Bound states of a network with eight attractive vertices and one lead

The wires are AB, AC, AD, BI, CE, DF, EG, EJ, FI, FJ, GH, IJ of length 1. A half-infinite lead starts at I. A continuous ψ has the energy ∫ψ′² + Σαψ(vertex)², with α = −3/2 at B, D, H and I; α = −1 at F and J; α = −1/2 at C and G; α = 0 at A and E. Count the levels λ = −κ² below the continuum, and bound them.

Bounds on λ and κ are rounded outwards (lower ones down, upper ones up), and for the supersolution κ coth κℓ is rounded down and κ/sinh κℓ up. Percentages and factors come from the printed bounds, and are rounded up.

For given vertex values, named after the vertices, the least energy is approached with ψ linear on the wires and nearly constant on the leads:

3A² + B²/2 + 3C²/2 + D²/2 + 3E² + 2F² + 3G²/2 − H²/2 + 3I²/2 + 2J² − 2AB − 2AC − 2AD − 2BI − 2CE − 2DF − 2EG − 2EJ − 2FI − 2FJ − 2GH − 2IJ
= −(1/2)(H + 2G)² + (7/2)(G − 2E/7)² + (1/2)(B − 2A − 2I)² + (3/2)(C − 2A/3 − 2E/3)² + (1/2)(D − 2A − 2F)² + (43/21)(E − 14A/43 − 21J/43)² − (81/43)(A + 86F/81 + 86I/81 + 14J/81)² + (172/81)(F + 91I/172 − 53J/172)² + (177/172)(I − 53J/177)² + (451/354)J².

With two negative squares, there are exactly two negative levels.

Cutting every wire at its midpoint lowers all levels, and forcing ψ = 0 at a vertex's neighbours raises the lowest. Either way, each attractive vertex is left at the centre of a star, whose κ solves one equation.

vertex | cut star | pinned star
B, D | κ[2 tanh(κ/2)] = 3/2, κ ≤ 1.307 | unbound: Σ1/ℓ = 2 ≥ 3/2
C, G | κ[2 tanh(κ/2)] = 1/2, κ ≤ 0.723 | unbound: Σ1/ℓ = 2 ≥ 1/2
F, J | κ[3 tanh(κ/2)] = 1, κ ≤ 0.84 | unbound: Σ1/ℓ = 3 ≥ 1
H | κ[tanh(κ/2)] = 3/2, κ ≤ 1.981 | κ[coth(κ)] = 3/2, κ ≥ 1.28
I | κ[1 + 3 tanh(κ/2)] = 3/2, κ ≤ 0.732 | unbound: Σ1/ℓ = 3 ≥ 3/2

So −3.93 ≤ λ₁ ≤ −1.63.

For given vertex values, the least energy plus κ²∫ψ² is a quadratic form. Its matrix Q has the diagonal α + κ×(leads) + Σκ coth κℓ and the off-diagonals −κ/sinh κℓ. At κ = 1.53, (κ coth κℓ, κ/sinh κℓ) is (1.680, 0.696) for ℓ = 1. Rounded down and applied to (1, 1, 1, 1, 3, 1, 15, 58, 1, 1), Q gives

A: 5.040×1 − 0.696×(1 + 1 + 1) = 2.952
B: 1.860×1 − 0.696×(1 + 1) = 0.468
C: 2.860×1 − 0.696×(1 + 3) = 0.076
D: 1.860×1 − 0.696×(1 + 1) = 0.468
E: 5.040×3 − 0.696×(1 + 15 + 1) = 3.288
F: 4.040×1 − 0.696×(1 + 1 + 1) = 1.952
G: 2.860×15 − 0.696×(3 + 58) = 0.444
H: 0.180×58 − 0.696×15 = 0
I: 5.070×1 − 0.696×(1 + 1 + 1) = 2.982
J: 4.040×1 − 0.696×(3 + 1 + 1) = 0.56

Such a positive vector with no negative row (a supersolution) makes Q positive semidefinite, so λ₁ ≥ −2.3409. In general Q has one negative pivot for each level below −κ². Take the pivots from A to J.

At κ = 1.525 they are 5.03, 1.76, 2.75, 1.75, 4.85, 3.75, 2.75, 0.00031, 4.64, 1.52, and at 1.524 the negative one is H's −0.00074, so −2.3257 ≤ λ₁ ≤ −2.3225.
At κ = 0.898 they are 3.77, 0.806, 1.75, 0.717, 3.30, 1.69, 1.78, −0.678, 1.23, 0.010, and at 0.897 the negative ones are H's −0.68 and J's −0.022, so −0.8065 ≤ λ₂ ≤ −0.8046.

Against those upper bounds, κ² of the deepest cut stars overstates the binding energies by at most 69% and a factor of 2.2, and the supersolution, with κ set just above the numerical ground state's, overstates the first by at most 0.80%.